Raising a lower bound with T1 and T2 operators, a few at a time: 6 electrons in 5 orbitals of the cation [OH+]=NCl with its H–O–N–Cl dihedral at 85°

The cation ClHNO⁺ (SMILES [OH+]=NCl), turned about its O–N bond so that the dihedral H–O–N–Cl is 85° (from 0°). Bond lengths in Å: O–N 1.22; N–Cl 1.62; O–H 1.01. We keep 6 electrons in 5 localized RHF/def2-SVP orbitals, and freeze the other 26. Filled in the mean field: 1 = σ(O–H), 2 = p(O), 3 = π(N–Cl). Empty: 4 = π*(O–N–Cl), 5 = σ*(O–H).

Let a_p and b_p remove an up and a down electron from orbital p, and E_pq = a_p†a_q + b_p†b_q. Then H = Σ h_pq E_pq + ½ Σ (pq|rs) (E_pq E_rs − δ_qr E_ps) is defined by these rounded integrals, with h_pq = h_qp and (pq|rs) = (qp|rs) = (rs|pq). Any others are set to zero. That can drop small repulsion integrals. With that and the rounding, this H is only a model of the active space. Energies are in millihartree.
h11 = −3732, h22 = −3422, h33 = −2221, h44 = −2423, h55 = −2406, h12 = −8, h13 = −23, h14 = 214, h15 = −416, h23 = −2, h24 = −47, h25 = −26, h34 = 196, h35 = 5, h45 = 31
(11|11) = 780, (11|22) = 651, (11|33) = 229, (11|44) = 391, (11|55) = 645, (22|22) = 786, (22|33) = 239, (22|44) = 413, (22|55) = 520, (33|33) = 485, (33|44) = 367, (33|55) = 196, (44|44) = 588, (44|55) = 305, (55|55) = 666
(12|12) = 51, (13|13) = 7, (14|14) = 50, (15|15) = 146, (24|24) = 10, (25|25) = 23, (34|34) = 80, (35|35) = 2, (45|45) = 10
(11|12) = 6, (11|13) = 30, (11|14) = −106, (11|15) = 94, (11|23) = −2, (11|24) = 18, (11|25) = 5, (11|34) = −67, (11|35) = −8, (11|45) = −42, (22|12) = −2, (22|13) = 16, (22|14) = −82, (22|15) = 155, (22|23) = −3, (22|24) = 22, (22|25) = 13, (22|34) = −67, (22|45) = −46, (33|12) = 2, (33|13) = −8, (33|14) = 30, (33|15) = 20, (33|24) = −7, (33|34) = 54, (33|35) = 13, (33|45) = 5, (44|12) = −6, (44|13) = −26, (44|14) = 50, (44|15) = 67, (44|23) = 5, (44|24) = −10, (44|25) = 5, (44|34) = −103, (44|35) = 2, (44|45) = −8, (55|12) = 11, (55|13) = 30, (55|14) = −85, (55|15) = −16, (55|24) = 14, (55|34) = −45, (55|35) = −18, (55|45) = −19
(12|15) = −2, (12|23) = 2, (12|24) = −5, (12|25) = 26, (12|34) = 3, (12|45) = 2, (13|14) = −17, (13|24) = 3, (13|34) = 11, (13|45) = −3, (14|15) = −24, (14|23) = 3, (14|24) = −9, (14|34) = −14, (14|45) = 15, (15|24) = 6, (15|25) = 10, (15|34) = −15, (15|35) = 12, (15|45) = −31, (23|24) = −2, (23|34) = −3, (24|34) = 3, (24|45) = −2, (34|35) = 6, (34|45) = 4, (35|45) = −2

E₀ is the lowest energy of this finite-basis H for N↑ = 3 up and N↓ = 3 down electrons. Write u_p = a_p†a_p and d_p = b_p†b_p for the occupations. ⟨H⟩ is linear in the moments, the expectation values of normal-ordered products, which make up the reduced density matrices (RDMs). As H is real, we can take the state to be real, so that a product and its adjoint have the same moment. We also average every state over exchanging up and down, so that ⟨d1⟩ = ⟨u1⟩ and so on. Minimizing ⟨H⟩ over all values of the moments that meet a chosen set of necessary conditions is a semidefinite program, and gives a lower bound (the variational 2-RDM method, or bootstrap).

The N-representability conditions that we impose are:
- Sum rules: ⟨(N↑ − 3)X⟩ = ⟨(N↓ − 3)X⟩ = 0, where X is 1, a_p†a_q or b_p†b_q.
- The square O†O has ⟨O†O⟩ ≥ 0 for every real combination O of the operators in a chosen basis, so that their moment matrix ⟨A†B⟩ is positive semidefinite. It has a block for each way of changing N↑ and N↓, up to exchanging them: a†a (with b†b and 1), a†b, aa, ba, a†a†, a†b†, a and a†. Complete blocks give the P (pair), Q (hole pair) and G (particle–hole) conditions.

For a cubic operator O, the three-body terms cancel in the anticommutator {O†, O} = O†O + OO†, which we take as its square. So ⟨{O†, O}⟩ ≥ 0 is one more condition on the same moments (Erdahl). Cubic operators in the basis get blocks of their own, with entries ⟨{A†, B}⟩. The blocks are a†aa (with b†ba) and b†aa, which if complete give the T2 condition, and aaa and baa, which give T1. As in the T2′ condition, block a†aa can also take linear operators L′ and L″, through ⟨(O + L′)†(O + L′) + (O + L″)(O + L″)†⟩ ≥ 0.

This H is small enough to diagonalize, so we do that first. To make a trial state, we take the main kets of the exact lowest state, and optimize and round their amplitudes. This trial state, which we don't normalize, gives an upper bound. In its kets, pq creates the singlet pair a_p†b_q† + a_q†b_p†, and pp creates a_p†b_p†.
ψ = 1000|11 22 33⟩ − 107|11 22 44⟩ − 75|22 33 55⟩ − 53|11 22 34⟩ − 23|22 33 44⟩ − 17|11 22 45⟩ − 17|13 22 44⟩ − 14|11 22 35⟩ − 13|11 33 55⟩ + 13|15 22 34⟩ − 12|15 22 33⟩ + 11|22 33 45⟩ + 10|13 22 55⟩ + 9|22 44 55⟩ − 8|11 33 44⟩ + 7|15 22 44⟩ − 6|12 33 44⟩ + 6|12 33 55⟩ + 6|22 34 55⟩ + 5|11 23 44⟩ − 4|15 24 33⟩ − 3|11 22 55⟩ − 3|11 24 33⟩ + 2|14 22 55⟩
Its energy is U ≈ −12362.771, and its correlation energy, counted from its first ket, is 24. The orbitals hold 1.99, 2.00, 1.97, 0.03 and 0.01 electrons. By the gap we mean U minus the lower bound, and by a gain or loss a rise or fall of the lower bound. We also use E₀ to judge our progress and decide when to stop.

We start with every linear and quadratic operator in the basis. The bound is then −12364.666.

At each step we look for single operators or small groups that would rule out the current minimizer, and shortlist them, mainly by cheap estimates that use ψ. We try each candidate by solving again, and keep the one that raises the bound most per operator. Those that we show or work through are picked afterwards: the winner, and a sample that favours large gains and violations. Choices are made before rounding, and ties or very near ties are broken arbitrarily. Gains, losses and computed bounds follow from the rounded gaps, so a very small gain or loss shows as zero. Moments, matrix entries, weights and other diagnostics are each rounded from unrounded values, so they can disagree in the last digits, or show as zero when small. Numbers are computed in floating point unless they are called proved. Proved bounds are rounded outwards, and the windows between them come from the printed numbers, as do percentages. By the minimizer we mean the optimal moments, taken near their analytic centre if they aren't unique.

In tables, O combines the new operators, and perhaps some already in the basis, so that its square has a negative average at the minimizer.

Steps 1 to 6, showing only what we keep:
step | gap | add | O | ⟨{O†, O}⟩ | in ψ | gain
1 | 1.895 | b3a3a1, b1a4a1, b4a4a1, b5a5a1, b5a4a3 | b4a4a1 − 0.9 b5a5a1 + 0.4 b5a4a3 + 0.2 b1a4a1 + 0.1 b3a3a1 | −0.0041 | 0.0042 | 0.465
2 | 1.430 | b2a2a1 | b5a5a1 − 0.4 b4a4a1 − 0.4 b5a4a3 − 0.1 b1a4a1 − 0.05 b3a3a1 + 0.02 b2a2a1 | −0.00031 | 0.00075 | 0.090
3 | 1.340 | b4a5a1 | b4a5a1 − 0.5 b5a5a1 + 0.02 b3a3a1 | −0.00070 | 0.00018 | 0.084
4 | 1.256 | b5a5a3 | b5a5a1 − 0.4 b4a4a1 + 0.2 b5a5a3 − 0.05 b3a3a1 + 0.01 b2a2a1 | −0.00028 | 0.00046 | 0.079
5 | 1.177 | b1a2a1 | b4a5a1 + 0.3 b5a5a1 − 0.18 b4a4a1 + 0.08 b5a5a3 + 0.01 b1a2a1 + 0.01 b2a2a1 | −0.000044 | 0.00017 | 0.073
6 | 1.104 | b1a5a1, b4a5a3 | b1a5a1 − b4a5a1 + 0.5 b4a5a3 − 0.2 b1a4a1 | −0.0014 | 0.00050 | 0.129

The dual solution is a certificate: it writes ⟨H⟩ as the bound plus nonnegative terms, such as weighted squares. A term's slack is its value in ψ, so the slacks add up to the gap and show where the bound, or ψ, falls short. In a tight certificate, an operator's square can therefore have a large weight only if the operator nearly annihilates ψ. A certificate's split into squares isn't unique, so squares that we quote in different places can come from different splits. If a square averages to −v at the minimizer, forcing it up to zero should raise the bound by about kv²/2, where k is its stiffness. A new operator often gains more than that, since it allows other squares too. One extra solve gives the stiffness of every square: 1/k = gᵀ(∇²Φ)⁻¹g, where g is the gradient of that average with respect to the independent moments, and Φ = −μ Σ log det is the interior-point solver's barrier, summed over the blocks and scalar inequalities, at the central path's point with μ = gap/200.

Step 7. The gap is 0.975. We try 31 candidates, and show 12.
Terms with most slack, taking at most one from each block: the square of u4 + d4 + u3 − 1.79 + … with weight 63 has 0.16; the square of b5a5a1 − 0.37 b5a4a3 − 0.37 b4a4a1 − 0.15 b4a5a1 + … with weight 537 has 0.15; the square of a2†b3 − 0.19 a1†b3 − 0.16 a4†b4 − 0.16 a3†b1 + … with weight 154 has 0.07.
(a) The minimizer has ⟨u4⟩ = 0.0172 (0.0161 in ψ) and ⟨u1d4⟩ = 0.0139 (0.0148 in ψ). For A = b4a5a1, B = b3a4a1 and C = b4a4a1,
⟨{A†, A}⟩ = 1 − ⟨u1⟩ − ⟨u4⟩ − ⟨u5⟩ + ⟨u1u5⟩ + ⟨u1d4⟩ + ⟨u4d5⟩ = 0.00070
⟨{A†, B}⟩ = ⟨a3†b4†b5a4⟩ = 0.00010, ⟨{B†, B}⟩ = 1 − ⟨u1⟩ − ⟨u3⟩ − ⟨u4⟩ + ⟨u1u4⟩ + ⟨u1d3⟩ + ⟨u3d4⟩ = 0.0041
⟨{A†, C}⟩ = −⟨a4†a5⟩ + ⟨u1a4†a5⟩ + ⟨d4a4†a5⟩ = 0.00213, ⟨{B†, C}⟩ = −⟨a3†a4⟩ + ⟨d1a3†a4⟩ + ⟨d4a3†a4⟩ = 0.00688, ⟨{C†, C}⟩ = 1 − ⟨u1⟩ − 2⟨u4⟩ + ⟨u1u4⟩ + ⟨u1d4⟩ + ⟨u4d4⟩ = 0.0147
So O = A + 0.7B − 0.5C has ⟨{O†, O}⟩ = −0.00042, against 0.00089 in ψ.
Adding b3a4a1 would give the enlarged matrix the lowest eigenvalue −0.00074, whose eigenvector's square has stiffness 94000, which suggests a gain of 0.026. It gains 0.027.
(b) The minimizer has ⟨u4⟩ = 0.0172 (0.0161 in ψ) and ⟨a1†b4†b3a5⟩ = −0.0028 (−0.0016 in ψ; coefficient −60 in ⟨H⟩). For A = b4a3a1, B = b4a5a3, C = b3a5a3 and D = b3a3a1,
⟨{A†, A}⟩ = 1 − ⟨u1⟩ − ⟨u3⟩ − ⟨u4⟩ + ⟨u1u3⟩ + ⟨u1d4⟩ + ⟨u3d4⟩ = 0.00344
⟨{A†, B}⟩ = ⟨a1†a5⟩ − ⟨u3a1†a5⟩ − ⟨d4a1†a5⟩ = −0.00046, ⟨{B†, B}⟩ = 1 − ⟨u3⟩ − ⟨u4⟩ − ⟨u5⟩ + ⟨u3u5⟩ + ⟨u3d4⟩ + ⟨u4d5⟩ = 0.0038
⟨{A†, C}⟩ = −⟨a1†b4†b3a5⟩ = 0.00283, ⟨{B†, C}⟩ = −⟨a3†a4⟩ + ⟨d3a3†a4⟩ + ⟨d5a3†a4⟩ = −0.0069, ⟨{C†, C}⟩ = 1 − 2⟨u3⟩ − ⟨u5⟩ + ⟨u3u5⟩ + ⟨u3d3⟩ + ⟨u3d5⟩ = 0.0139
⟨{A†, D}⟩ = −⟨a3†a4⟩ + ⟨d1a3†a4⟩ + ⟨d3a3†a4⟩ = −0.0526, ⟨{B†, D}⟩ = −⟨a1†b3†b4a5⟩ = −0.010, ⟨{C†, D}⟩ = ⟨a1†a5⟩ − ⟨u3a1†a5⟩ − ⟨d3a1†a5⟩ = 0.010, ⟨{D†, D}⟩ = 1 − ⟨u1⟩ − 2⟨u3⟩ + ⟨u1u3⟩ + ⟨u1d3⟩ + ⟨u3d3⟩ = 0.98
So O = A − 0.6B − 0.5C + 0.05D has ⟨{O†, O}⟩ = −0.00085, against 0.0010 in ψ.
Adding b4a3a1 and b3a5a3 would give eigenvalue −0.0010 and stiffness 150000, so we expect 0.075. They gain 0.088, and separately they gain 0.032 and 0.020.
Gains from other candidates: b1†a3a1 and b5†a5a3 → 0.003; b5a2a1 → 0.003; b2a3a1 → 0.009; b4a3a1 → 0.032; b4a3a1, b3a4a1 and b3a5a3 → 0.106; b4a3a1, b3a4a3 and b3a5a3 → 0.107; b5a3a1 → 0.012; b5a4a1 → 0.010; b2a5a2 → 0.043; b3a5a4 → 0.018.
We keep b4a3a1 and b3a5a3. Since b3a5a3 takes an electron from the nearly empty σ*(O–H), and its adjoint puts an electron into the nearly full π(N–Cl), both nearly annihilate ψ, and its square averages to only 0.017 there. The new certificate has b3a5a3 in the square of b4a3a1 + 0.72 b4a5a1 − 0.69 b4a5a3 − 0.49 b3a5a3 + …, with weight 70, and its cross terms with b3a5a3 supply 48 of the coefficient 216 of ⟨d3a3†a4⟩ in ⟨H⟩.

Step 8. The gap is 0.887. We try 29 candidates, and show 8.
The minimizer has ⟨u4⟩ = 0.0173 (0.0161 in ψ) and ⟨a3†b4†b5a4⟩ = 0.0002 (0.0009 in ψ; coefficient 16 in ⟨H⟩). For A = b4a5a1, B = b3a4a1, C = b1a4a1 and D = b3a3a1,
⟨{A†, A}⟩ = 1 − ⟨u1⟩ − ⟨u4⟩ − ⟨u5⟩ + ⟨u1u5⟩ + ⟨u1d4⟩ + ⟨u4d5⟩ = 0.00078
⟨{A†, B}⟩ = ⟨a3†b4†b5a4⟩ = 0.00016, ⟨{B†, B}⟩ = 1 − ⟨u1⟩ − ⟨u3⟩ − ⟨u4⟩ + ⟨u1u4⟩ + ⟨u1d3⟩ + ⟨u3d4⟩ = 0.00403
⟨{A†, C}⟩ = ⟨a1†b4†b5a4⟩ = 0.0002, ⟨{B†, C}⟩ = −⟨a1†a3⟩ + ⟨d1a1†a3⟩ + ⟨d4a1†a3⟩ = 0.0027, ⟨{C†, C}⟩ = 1 − 2⟨u1⟩ − ⟨u4⟩ + ⟨u1u4⟩ + ⟨u1d1⟩ + ⟨u1d4⟩ = 0.018
⟨{A†, D}⟩ = ⟨a3†b3†b5a4⟩ = −0.0175, ⟨{B†, D}⟩ = −⟨a3†a4⟩ + ⟨u1a3†a4⟩ + ⟨d3a3†a4⟩ = −0.0530, ⟨{C†, D}⟩ = ⟨a1†b4†b3a3⟩ = −0.001, ⟨{D†, D}⟩ = 1 − ⟨u1⟩ − 2⟨u3⟩ + ⟨u1u3⟩ + ⟨u1d3⟩ + ⟨u3d3⟩ = 0.976
So O = A + 0.8B − 0.1C + 0.06D has ⟨{O†, O}⟩ = −0.00034, against 0.00047 in ψ.
Adding b3a4a1 would give eigenvalue −0.00047 and stiffness 80000, so we expect 0.009. It gains 0.018.
Other candidates:
add | lowest eigenvector of the enlarged matrix | eigenvalue −v | eigenvector's square in ψ | k | kv²/2 | gain
b3a2a1 | 0.9 b5a5a1 − 0.3 b4a4a1 − 0.3 b5a4a3 − 0.008 b3a2a1 + … | −0.000058 | 0.00022 | 3300000 | 0.006 | 0.014
b5a2a1 | 0.7 b4a3a1 + 0.4 b5a2a1 + 0.4 b4a5a1 − 0.3 b4a5a3 + … | −0.00016 | 0.00029 | 730000 | 0.009 | 0.018
b1a3a1 | 0.6 b1a5a1 + 0.5 b5a5a1 + 0.4 b4a3a1 + 0.007 b1a3a1 + … | −0.000027 | 0.00019 | 5900000 | 0.002 | 0.007
b5a4a1 | 0.6 b4a3a1 + 0.6 b5a4a1 − 0.3 b5a5a1 + 0.2 b4a5a1 + … | −0.00052 | 0.00022 | 82000 | 0.011 | 0.019
b3a5a1 | 0.7 b3a5a1 − 0.6 b5a5a1 + 0.2 b5a4a3 + 0.2 b4a5a3 + … | −0.00018 | 0.00028 | 260000 | 0.004 | 0.005
b2a5a2 | 0.8 b1a5a1 − 0.4 b4a5a1 − 0.2 b5a5a1 − 0.2 b2a5a2 + … | −0.00018 | 0.000084 | 2500000 | 0.041 | 0.049
b3a4a3 | 0.7 b3a4a3 + 0.6 b4a5a3 + 0.4 b3a5a3 − 0.2 b4a3a1 + … | −0.00056 | 0.00037 | 75000 | 0.012 | 0.019
We keep b2a5a2, which takes three electrons from p(O) and σ*(O–H). Since b2a5a2 takes an electron from the nearly empty σ*(O–H), and its adjoint puts an electron into the nearly full p(O), both nearly annihilate ψ, and its square averages to only 0.0070 there. The new certificate has b2a5a2 in the square of b1a5a1 − 0.78 b5a5a1 − 0.5 b4a5a1 − 0.18 b2a5a2 + …, with weight 207, and its cross terms with b2a5a2 supply 58 of the coefficient 104 of ⟨a1†b5†b2a2⟩ in ⟨H⟩.

Step 9. The gap is 0.838. We try 29 candidates, and show 5.
Slack in each block or other part of the certificate, leaving out any that rounds to zero: a†a 0.30, a†b 0.12, ba 0.06, a†a† 0.03, a†b† 0.14, baa 0.19.
Gains from some candidates: b5a4a1 → 0.018; b5a5a2 → 0.027; b3a4a3 → 0.020; b4a4a3 → 0.030; b5a5a4 → 0.028.
A larger group can help where its members can't. So when progress is slow, we may also add many of a block's operators at once, and repeatedly drop those that the certificate needs least. Of the groups along the way that are small enough for one step (never over 14) and keep over 15% of the gain that the pruning starts with, we take the one that gains most per operator. Blocks that are hardly violated or lack fewer than four operators are left out. A dash means that the operators added gain too little to be worth pruning, or that pruning left no such group. In block a†aa the pruning starts from only 64 of the missing operators.
block | lowest eigenvalue if complete | missing operators | gain from all | group left by pruning | its gain | per operator
a†aa | −0.0033 | 185 | 0.798 | – | – | –
b†aa | −0.0014 | 50 | 0.708 | b1†a3a1, b1†a4a1, b1†a5a1, b1†a4a3, b1†a5a3, b1†a5a4, b3†a4a1, b4†a4a3, b4†a5a3, b4†a5a4, b5†a5a3, b5†a5a4 | 0.233 | 0.019
baa | −0.0013 | 36 | 0.648 | b1a3a1, b1a4a3, b4a4a3 | 0.136 | 0.045
We keep b1a3a1, b1a4a3 and b4a4a3.

Step 10. The gap is 0.702. We try 31 candidates.
Terms with most slack: the square of b5a5a1 − 0.31 b4a4a1 − 0.29 b5a4a3 − 0.29 b4a4a3 + … with weight 460 has 0.10; the square of a1†a5 + b1†b5 − 0.3 u3 + 0.69 + … with weight 388 has 0.07.
As a check, we then solve for each operator not yet in block baa, with these gains: b3a2a1 → 0.017; b4a2a1 → 0.019; b5a2a1 → 0.013; b2a3a1 → 0.026; b5a3a1 → 0.013; b2a4a1 → 0.011; b3a4a1 → 0.007; b5a4a1 → 0.014; b2a5a1 → 0.008; b3a5a1 → 0.010; b1a3a2 → 0.006; b2a3a2 → 0.035; b3a3a2 → 0.006; b4a3a2 → 0.016; b5a3a2 → 0.003; b1a4a2 → 0.004; b2a4a2 → 0.006; b3a4a2 → 0.010; b4a4a2 → 0.015; b5a4a2 → 0.014; b1a5a2 → 0.002; b3a5a2 → 0.006; b4a5a2 → 0.002; b5a5a2 → 0.012; b2a4a3 → 0.013; b3a4a3 → 0.010; b1a5a3 → 0.023; b2a5a3 → 0.003; b1a5a4 → 0.012; b2a5a4 → 0.002; b3a5a4 → 0.009; b4a5a4 → 0.006; b5a5a4 → 0.026.
The best of these is also the best of our candidates. We keep b2a3a2, which takes three electrons from p(O) and π(N–Cl).

Step 11. The gap is 0.667. We try 31 candidates, and show 7.
The minimizer has ⟨u4⟩ = 0.0170 (0.0161 in ψ) and ⟨d3a3†a5⟩ = −0.0153 (−0.0136 in ψ; coefficient 52 in ⟨H⟩). For A = b1a5a4, B = b3a4a3, C = b3a5a4 and D = b1a4a1,
⟨{A†, A}⟩ = 1 − ⟨u1⟩ − ⟨u4⟩ − ⟨u5⟩ + ⟨u1d4⟩ + ⟨u1d5⟩ + ⟨u4u5⟩ = 0.00059
⟨{A†, B}⟩ = −⟨a1†b5†b3a3⟩ = 0.00009, ⟨{B†, B}⟩ = 1 − 2⟨u3⟩ − ⟨u4⟩ + ⟨u3u4⟩ + ⟨u3d3⟩ + ⟨u3d4⟩ = 0.00084
⟨{A†, C}⟩ = −⟨a1†a3⟩ + ⟨d4a1†a3⟩ + ⟨d5a1†a3⟩ = 0.00077, ⟨{B†, C}⟩ = ⟨a3†a5⟩ − ⟨d3a3†a5⟩ − ⟨u4a3†a5⟩ = 0.00105, ⟨{C†, C}⟩ = 1 − ⟨u3⟩ − ⟨u4⟩ − ⟨u5⟩ + ⟨u3d4⟩ + ⟨u3d5⟩ + ⟨u4u5⟩ = 0.0036
⟨{A†, D}⟩ = ⟨a1†a5⟩ − ⟨d1a1†a5⟩ − ⟨u4a1†a5⟩ = 0.00247, ⟨{B†, D}⟩ = ⟨a1†b1†b3a3⟩ = 0.00209, ⟨{C†, D}⟩ = −⟨a1†b1†b5a3⟩ = 0.0006, ⟨{D†, D}⟩ = 1 − 2⟨u1⟩ − ⟨u4⟩ + ⟨u1u4⟩ + ⟨u1d1⟩ + ⟨u1d4⟩ = 0.0183
So O = A + 0.8B − 0.4C − 0.2D has ⟨{O†, O}⟩ = −0.00027, against 0.00058 in ψ.
Adding b3a4a3, b1a5a4 and b3a5a4 would give eigenvalue −0.00053 and stiffness 220000, so we expect 0.031. They gain 0.053, and separately they gain 0.006, 0.010 and 0.005.
Other candidates:
add | eigenvector | −v | in ψ | k | kv²/2 | gain
b2a3a1 | 0.7 b5a5a1 − 0.6 b4a4a3 + 0.2 b4a5a1 − 0.015 b2a3a1 + … | −0.00016 | 0.00025 | 1100000 | 0.014 | 0.030
b3a4a1 | 0.5 b4a4a3 + 0.5 b3a4a1 + 0.4 b4a5a1 + 0.3 b4a3a1 + … | −0.00017 | 0.00018 | 250000 | 0.004 | 0.013
b4a3a2 | 0.6 b4a4a3 − 0.5 b4a3a1 − 0.4 b4a5a1 + 0.2 b4a3a2 + … | −0.00011 | 0.00016 | 1100000 | 0.007 | 0.017
b1a5a3 | 0.7 b1a5a3 − 0.4 b5a4a3 + 0.3 b1a5a1 − 0.3 b4a4a3 + … | −0.00029 | 0.00017 | 420000 | 0.018 | 0.026
b1a5a3, b1a5a4, b3a5a4 | 0.5 b1a5a4 − 0.5 b3a5a4 − 0.4 b1a5a3 − 0.3 b1a5a1 + … | −0.00046 | 0.00021 | 250000 | 0.026 | 0.074
b5a5a4 | 0.9 b5a5a1 − 0.3 b4a4a1 + 0.2 b4a3a1 − 0.011 b5a5a4 + … | −0.000063 | 0.00012 | 7500000 | 0.015 | 0.024
We keep b2a3a1, which takes three electrons from σ(O–H), p(O) and π(N–Cl).

Step 12. The gap is 0.637. We try 29 candidates, and show 9.
The minimizer has ⟨u3u5⟩ = 0.0051 (0.0063 in ψ) and ⟨u3a4†a5⟩ = −0.0004 (−0.0008 in ψ; coefficient −4 in ⟨H⟩). For A = b1a4a3, B = b1a5a3, C = b1a5a1 and D = b2a5a2,
⟨{A†, A}⟩ = 1 − ⟨u1⟩ − ⟨u3⟩ − ⟨u4⟩ + ⟨u1d3⟩ + ⟨u1d4⟩ + ⟨u3u4⟩ = 0.000711
⟨{A†, B}⟩ = −⟨a4†a5⟩ + ⟨d1a4†a5⟩ + ⟨u3a4†a5⟩ = 0.000609, ⟨{B†, B}⟩ = 1 − ⟨u1⟩ − ⟨u3⟩ − ⟨u5⟩ + ⟨u1d3⟩ + ⟨u1d5⟩ + ⟨u3u5⟩ = 0.000932
⟨{A†, C}⟩ = ⟨a1†a5†a4a3⟩ = 0.000313, ⟨{B†, C}⟩ = −⟨a1†a3⟩ + ⟨d1a1†a3⟩ + ⟨u5a1†a3⟩ = −0.000450, ⟨{C†, C}⟩ = 1 − 2⟨u1⟩ − ⟨u5⟩ + ⟨u1u5⟩ + ⟨u1d1⟩ + ⟨u1d5⟩ = 0.00140
⟨{A†, D}⟩ = 0, ⟨{B†, D}⟩ = ⟨a1†b3†b2a2⟩ = 0.00004, ⟨{C†, D}⟩ = ⟨a1†b1†b2a2⟩ = 0.00147, ⟨{D†, D}⟩ = 1 − 2⟨u2⟩ − ⟨u5⟩ + ⟨u2u5⟩ + ⟨u2d2⟩ + ⟨u2d5⟩ = 0.0072
So O = A − 0.9B − 0.6C + 0.1D has ⟨{O†, O}⟩ = −0.00010, against 0.00054 in ψ.
Adding b1a5a3 would give eigenvalue −0.00036 and stiffness 400000, so we expect 0.026. It gains 0.036.
Gains from other candidates: b3a2a1 → 0.004; b4a2a1 → 0.013; b5a3a1 → 0.020; b5a3a2 → 0.004; b4a5a2 → 0.004; b1a5a4 → 0.010; b1a5a4 and b3a5a4 → 0.034; b3a5a4 → 0.007.
We keep b1a5a3, which takes three electrons from σ(O–H), π(N–Cl) and σ*(O–H).

Step 13. The gap is 0.601. We try 30 candidates, and show 4.
Gains from some candidates: b1†a3a1 and b5†a5a3 → 0.002; b5a3a1 → 0.018; b1a5a4 and b3a5a4 → 0.049; b5a5a4 → 0.021.
We again add many operators at once and prune them. In block a†aa the pruning starts from only 64 of the missing operators.
block | lowest eigenvalue if complete | missing operators | gain from all | group left by pruning | its gain | per operator
a†aa | −0.0029 | 185 | 0.561 | u1a4, u2a5, b1†b4a1, b1†b4a3, d1a4, b1†b3a4, b1†b4a4, d1a5, b3†b4a2, b5†b1a1, b5†b3a4, b5†b4a4 | 0.039 | 0.0033
b†aa | −0.00088 | 50 | 0.473 | b1†a3a1, b1†a4a1, b1†a5a1, b1†a5a3, b1†a5a4, b2†a5a1, b2†a5a3, b3†a4a1, b3†a5a1, b3†a5a3, b3†a5a4, b5†a5a4 | 0.136 | 0.011
baa | −0.00084 | 30 | 0.411 | b1a5a4, b3a5a4, b4a5a4, b5a5a4 | 0.116 | 0.029
We keep b1a5a4, b3a5a4, b4a5a4 and b5a5a4.

Step 14. The gap is 0.485. We try 30 candidates, and show 5.
Terms with most slack: the square of b5a5a1 − 0.56 b4a4a3 − 0.34 b1a5a1 − 0.31 b5a4a3 + … with weight 397 has 0.07; the square of a1†a5 + b1†b5 − 0.27 u3 + 0.68 + … with weight 348 has 0.05; the square of a2†b3 + 0.22 a1†b1 + 0.19 a2†b1 + 0.16 a5†b5 + … with weight 133 has 0.038.
Gains from some candidates: b5†a4a1 and b5†a5a1 → 0.002; b3a5a1 → 0.017; b3a3a2 → 0.009; b4a3a2 → 0.015; b3a4a3 → 0.016.
We again add many operators at once and prune them. In block a†aa the pruning starts from only 64 of the missing operators.
block | lowest eigenvalue if complete | missing operators | gain from all | group left by pruning | its gain | per operator
a†aa | −0.0019 | 185 | 0.445 | – | – | –
b†aa | −0.00066 | 50 | 0.370 | b1†a3a1, b1†a4a1, b1†a5a1, b1†a4a3, b1†a5a4, b2†a5a1, b3†a4a1, b3†a5a1, b3†a4a2, b4†a2a1, b4†a3a2, b5†a3a2, b5†a5a3, b5†a5a4 | 0.086 | 0.0061
baa | −0.00051 | 26 | 0.295 | b2a4a1, b2a5a1, b3a5a1, b3a3a2, b4a4a2, b3a4a3 | 0.109 | 0.018
We keep b2a4a1, b2a5a1, b3a5a1, b3a3a2, b4a4a2 and b3a4a3.

Step 15. The gap is 0.376. We try 26 candidates.
As a check, we then solve for each operator not yet in block baa, with these gains: b3a2a1 → 0.006; b4a2a1 → 0.007; b5a2a1 → 0.006; b5a3a1 → 0.012; b3a4a1 → 0.013; b5a4a1 → 0.011; b1a3a2 → 0.013; b4a3a2 → 0.011; b5a3a2 → 0.004; b1a4a2 → 0.008; b2a4a2 → 0.007; b3a4a2 → 0.007; b5a4a2 → 0.005; b1a5a2 → 0.006; b3a5a2 → 0.006; b4a5a2 → 0.001; b5a5a2 → 0.018; b2a4a3 → 0.014; b2a5a3 → 0.020; b2a5a4 → 0.010.
The best of these is also the best of our candidates. We keep b2a5a3, which takes three electrons from p(O), π(N–Cl) and σ*(O–H).

Step 16. The gap is 0.356. We try 25 candidates, and show 6.
Slack by part: a†a 0.075, a†b 0.042, ba 0.018, a†a† 0.018, a†b† 0.047, baa 0.156.
add | eigenvector | −v | in ψ | k | kv²/2 | gain
b3a2a1 | 0.5 b4a4a2 + 0.5 b4a4a3 − 0.3 b4a5a3 + 0.01 b3a2a1 + … | −0.000053 | 0.00012 | 2100000 | 0.003 | 0.007
b5a2a1 | 0.5 b4a3a1 + 0.5 b2a5a1 + 0.4 b4a5a1 + 0.3 b5a2a1 + … | −0.000054 | 0.000079 | 2200000 | 0.003 | 0.007
b5a5a2 | 0.6 b5a5a2 + 0.5 b4a4a2 − 0.4 b1a5a4 + 0.2 b5a4a3 + … | −0.00014 | 0.00016 | 860000 | 0.008 | 0.014
b5a3a1 | 0.7 b5a3a1 + 0.3 b3a5a1 − 0.3 b3a4a3 − 0.3 b5a5a1 + … | −0.00014 | 0.00018 | 700000 | 0.007 | 0.014
b5a4a1 | 0.6 b5a4a1 − 0.4 b1a5a1 + 0.4 b4a5a1 − 0.3 b4a5a3 + … | −0.00010 | 0.000073 | 890000 | 0.004 | 0.011
b4a3a2 | 0.6 b4a3a1 + 0.4 b4a5a1 − 0.4 b4a3a2 − 0.3 b5a4a3 + … | −0.00015 | 0.00013 | 540000 | 0.006 | 0.012
We keep b5a5a2, which takes three electrons from p(O) and σ*(O–H). To see why b5a5a2 and b1a2a1 go together, note that b5a5a2|22 33 55⟩ = −b1a2a1|11 22 33⟩. These kets have amplitudes −75 and 1000 in ψ, so they cancel in b5a5a2 − 0.075 b1a2a1. Its square averages to 0.00039 in ψ, against 0.0060 for b5a5a2 alone. The new certificate has b5a5a2 in the square of b5a5a2 + 0.99 b4a4a2 + 0.72 b5a5a1 − 0.71 b1a5a4 + …, with weight 59.

Step 17. The gap is 0.342. We try 24 candidates, and show 7.
Terms with most slack: the square of b5a5a1 − 0.8 b1a5a1 − 0.56 b4a4a3 + 0.46 b4a3a1 + … with weight 202 has 0.044; the square of a1†a5 + b1†b5 − 0.26 a1†a4 + 0.68 + … with weight 373 has 0.043; the square of a1†b1 + 0.8 a5†b5 − 0.39 a1†b5 − 0.3 a3†b4 + … with weight 155 has 0.027.
add | eigenvector | −v | in ψ | k | kv²/2 | gain
b5†a4a1, b5†a5a1 | b5†a5a1 − 0.2 b5†a4a1 | −0.0000095 | 0.000045 | 3500000 | <0.001 | 0.000
b5a2a1 | 0.5 b4a5a1 + 0.5 b2a5a1 + 0.4 b4a3a1 + 0.3 b5a2a1 + … | −0.000048 | 0.000074 | 2400000 | 0.003 | 0.006
b5a4a1 | 0.6 b5a4a1 + 0.4 b5a5a2 + 0.3 b4a4a2 − 0.3 b5a5a1 + … | −0.00014 | 0.000088 | 850000 | 0.008 | 0.017
b4a3a2 | 0.5 b4a3a1 + 0.4 b4a5a1 − 0.3 b4a3a2 − 0.3 b4a4a3 + … | −0.00011 | 0.000089 | 860000 | 0.005 | 0.011
b5a3a2 | 0.6 b5a4a3 − 0.5 b1a5a3 + 0.3 b4a3a1 + 0.05 b5a3a2 + … | −0.000013 | 0.00013 | 5500000 | <0.001 | 0.002
b1a5a2 | 0.4 b1a5a3 + 0.4 b3a4a3 − 0.4 b4a5a1 + 0.2 b1a5a2 + … | −0.000027 | 0.00012 | 3000000 | 0.001 | 0.004
b4a5a2 | 0.5 b5a5a1 − 0.5 b5a4a3 − 0.3 b4a5a1 − 0.2 b4a5a2 + … | −0.000022 | 0.000094 | 3000000 | 0.001 | 0.003
We keep b5a4a1, which takes three electrons from σ(O–H), π*(O–N–Cl) and σ*(O–H).

Step 18. The gap is 0.325. We try 24 candidates, and show 8.
add | eigenvector | −v | in ψ | k | kv²/2 | gain
b5†a4a1, b5†a5a1 | b5†a5a1 − 0.2 b5†a4a1 | −0.000013 | 0.000045 | 3700000 | <0.001 | 0.000
b3a2a1, b1a3a2 | 0.8 b4a4a2 + 0.3 b5a5a1 − 0.2 b4a4a3 + 0.2 b5a4a3 + … | −0.00016 | 0.00016 | 920000 | 0.012 | 0.030
b3a4a1 | 0.6 b3a5a1 − 0.5 b3a4a1 − 0.4 b3a4a3 + 0.2 b4a4a3 + … | −0.000079 | 0.00013 | 830000 | 0.003 | 0.003
b1a3a2 | 0.5 b4a4a3 − 0.4 b5a4a3 − 0.4 b5a5a1 + 0.013 b1a3a2 + … | −0.000074 | 0.000070 | 2200000 | 0.006 | 0.012
b4a3a2 | 0.4 b4a3a1 − 0.4 b5a4a3 + 0.3 b4a5a1 − 0.3 b4a3a2 + … | −0.000094 | 0.000085 | 820000 | 0.004 | 0.009
b4a3a2, b1a4a2, b2a4a2 | 0.8 b3a4a3 − 0.3 b4a4a3 + 0.2 b4a3a1 + 0.2 b4a4a2 + … | −0.00015 | 0.000090 | 1900000 | 0.021 | 0.030
b2a4a2 | 0.9 b3a4a3 − 0.2 b4a4a3 − 0.2 b1a4a1 − 0.1 b2a4a2 + … | −0.000090 | 0.00012 | 2100000 | 0.009 | 0.008
b5a4a2 | 0.5 b5a5a1 + 0.4 b3a5a4 + 0.3 b1a5a1 − 0.2 b5a4a2 + … | −0.000020 | 0.000060 | 6100000 | 0.001 | 0.004
We keep b3a2a1 and b1a3a2.

Step 19. The gap is 0.295. We try 21 candidates, and show 9.
add | eigenvector | −v | in ψ | k | kv²/2 | gain
b5†a4a1, b5†a5a1 | b5†a5a1 − 0.2 b5†a4a1 | −0.0000064 | 0.000045 | 4100000 | <0.001 | 0.000
b3a4a1 | 0.5 b3a5a1 − 0.5 b3a4a1 − 0.4 b3a4a3 − 0.3 b4a4a2 + … | −0.00012 | 0.00014 | 900000 | 0.006 | 0.008
b4a3a2 | 0.5 b4a4a2 + 0.4 b4a3a1 − 0.4 b4a4a3 − 0.3 b4a3a2 + … | −0.000084 | 0.000082 | 1500000 | 0.005 | 0.010
b1a4a2 | 0.6 b1a5a4 − 0.5 b3a4a3 − 0.4 b1a4a3 − 0.08 b1a4a2 + … | −0.000060 | 0.00012 | 2400000 | 0.004 | 0.010
b2a4a2 | 0.9 b3a4a3 − 0.3 b4a4a3 − 0.2 b3a5a1 − 0.09 b2a4a2 + … | −0.000075 | 0.00014 | 3000000 | 0.008 | 0.009
b3a4a2 | 0.4 b5a5a1 + 0.4 b4a4a2 + 0.4 b3a5a1 − 0.2 b3a4a2 + … | −0.000029 | 0.000081 | 3300000 | 0.001 | 0.003
b5a4a2 | 0.4 b5a4a3 + 0.4 b4a4a2 − 0.4 b3a5a4 + 0.3 b5a4a2 + … | −0.000044 | 0.00012 | 2400000 | 0.002 | 0.006
b4a5a2 | 0.5 b4a5a1 + 0.4 b4a4a2 − 0.4 b5a5a1 + 0.3 b4a5a2 + … | −0.000067 | 0.00020 | 1300000 | 0.003 | 0.005
b2a4a3 | 0.5 b1a4a3 − 0.5 b1a5a3 + 0.4 b4a4a3 − 0.3 b2a4a3 + … | −0.000048 | 0.000054 | 2900000 | 0.003 | 0.007
We keep b4a3a2, which takes three electrons from p(O), π(N–Cl) and π*(O–N–Cl).

Step 20. The gap is 0.285. We try 20 candidates, and show 9.
add | eigenvector | −v | in ψ | k | kv²/2 | gain
b5†a4a1, b5†a5a1 | b5†a5a1 − 0.2 b5†a4a1 | −0.000010 | 0.000045 | 4400000 | <0.001 | 0.000
b4a2a1 | 0.6 b4a5a1 − 0.3 b4a4a2 − 0.3 b4a4a3 + 0.08 b4a2a1 + … | −0.000037 | 0.00011 | 3400000 | 0.002 | 0.008
b5a2a1 | 0.6 b4a4a2 − 0.4 b5a2a1 + 0.3 b1a5a1 − 0.3 b4a3a2 + … | −0.000075 | 0.00013 | 2200000 | 0.006 | 0.015
b3a4a1 | 0.6 b3a5a1 − 0.5 b3a4a1 − 0.4 b3a4a3 + 0.2 b1a4a1 + … | −0.00010 | 0.00013 | 1000000 | 0.005 | 0.007
b3a4a1, b1a4a2, b2a4a2 | 0.7 b3a4a3 + 0.4 b3a4a1 − 0.4 b3a5a1 − 0.2 b1a4a1 + … | −0.00016 | 0.00010 | 1400000 | 0.018 | 0.030
b5a3a2 | 0.4 b3a4a3 + 0.3 b5a5a2 + 0.3 b5a4a1 − 0.05 b5a3a2 + … | −0.000011 | 0.000083 | 15000000 | 0.001 | 0.003
b2a4a2 | 0.9 b3a4a3 − 0.2 b4a4a3 − 0.2 b3a5a1 − 0.09 b2a4a2 + … | −0.000070 | 0.00011 | 2800000 | 0.007 | 0.010
b3a5a2 | 0.8 b3a5a1 + 0.4 b4a5a1 + 0.3 b5a5a2 + 0.08 b3a5a2 + … | −0.000027 | 0.00012 | 3400000 | 0.001 | 0.003
b4a5a2 | 0.5 b4a5a1 − 0.4 b5a5a1 + 0.3 b4a5a2 + 0.3 b4a4a2 + … | −0.000061 | 0.00017 | 1300000 | 0.002 | 0.005
We keep b5a2a1, which takes three electrons from σ(O–H), p(O) and σ*(O–H).

Step 21. The gap is 0.270. We try 17 candidates, and show 8.
add | eigenvector | −v | in ψ | k | kv²/2 | gain
b5†a4a1, b5†a5a1 | b5†a5a1 − 0.2 b5†a4a1 | −0.000015 | 0.000045 | 4800000 | 0.001 | 0.000
b5a3a1 | 0.5 b5a3a1 + 0.4 b3a5a1 − 0.3 b4a3a1 + 0.3 b2a5a1 + … | −0.000054 | 0.00017 | 1500000 | 0.002 | 0.005
b3a4a1 | 0.6 b3a5a1 − 0.5 b3a4a1 − 0.4 b3a4a3 − 0.2 b4a3a1 + … | −0.00010 | 0.00013 | 950000 | 0.005 | 0.007
b2a4a2 | 0.9 b3a4a3 − 0.2 b4a4a3 − 0.2 b3a5a1 − 0.09 b2a4a2 + … | −0.000056 | 0.00011 | 2900000 | 0.005 | 0.007
b5a4a2 | 0.5 b5a4a1 + 0.4 b5a4a3 − 0.3 b3a5a4 + 0.3 b5a4a2 + … | −0.000051 | 0.000079 | 2500000 | 0.003 | 0.010
b3a5a2 | 0.7 b3a5a1 + 0.4 b5a5a2 + 0.2 b5a4a1 + 0.08 b3a5a2 + … | −0.000029 | 0.00012 | 3200000 | 0.001 | 0.002
b4a5a2 | 0.5 b5a5a1 − 0.4 b4a5a1 − 0.4 b5a4a3 − 0.3 b4a5a2 + … | −0.000054 | 0.00015 | 1600000 | 0.002 | 0.005
b2a5a4 | 0.5 b2a5a1 − 0.4 b1a5a4 − 0.3 b2a5a4 − 0.3 b1a5a3 + … | −0.000048 | 0.000040 | 1800000 | 0.002 | 0.006
We keep b5a4a2, which takes three electrons from p(O), π*(O–N–Cl) and σ*(O–H).

Steps 22 to 24, showing only what we keep:
step | gap | add | O | ⟨{O†, O}⟩ | in ψ | gain
22 | 0.260 | b2a4a2 | (no short one found with round coefficients and a sizeable violation) | – | – | 0.009
23 | 0.251 | b1a4a2 | (no short one found with round coefficients and a sizeable violation) | – | – | 0.008
24 | 0.243 | b3a4a1 | (no short one found with round coefficients and a sizeable violation) | – | – | 0.008

With 41 operators added, the bound is −12363.006 and the gap is 0.235. We stop here to keep the program small.

To judge what completing one block would gain, we can add up kv²/2 over the negative eigenvectors that it would have at the last minimizer:
block | lowest eigenvalue | Σ kv²/2 | gain
a†aa | −0.0010 | 0.67 | 0.195
b†aa | −0.00022 | 0.11 | 0.146
aaa | 0 | 0 | 0.000
baa | −0.00012 | 0.018 | 0.045
Completing every cubic block would leave a gap of 0.040.

The sum-of-squares certificate for the conditions that we chose, rounded to rational numbers and verified in exact arithmetic, proves E₀ ≥ −12363.006. These are some of its main squares:
weight | operator | slack
465 | b5a5a1 + 0.37 b4a4a2 − 0.32 b4a4a1 − 0.25 b4a4a3 + … | 0.012
258 | b1a5a1 + 0.44 b3a4a3 − 0.37 b5a4a1 + 0.36 b4a4a3 + … | 0.018
160 | b2a5a1 − 0.34 b4a4a2 + 0.34 b4a4a3 − 0.33 b5a4a3 + … | 0.015
147 | b3a4a3 − 0.54 b3a5a1 − 0.32 b4a4a3 + 0.3 b3a4a1 + … | 0.023
123 | b4a4a3 − 0.5 b3a5a1 + 0.49 b4a4a2 + 0.42 b1a4a3 + … | 0.024
107 | b4a5a1 − 0.8 b4a5a3 − 0.72 b3a5a4 + 0.46 b1a5a4 + … | 0.010

With the trial state, we have proved −12363.006 ≤ E₀ ≤ −12362.771, a window of 0.235, or 1.0% of ψ's correlation energy. Our earlier diagonalization gave E₀ ≈ −12362.810, so the lower bound is off by 0.196 and the upper by 0.039.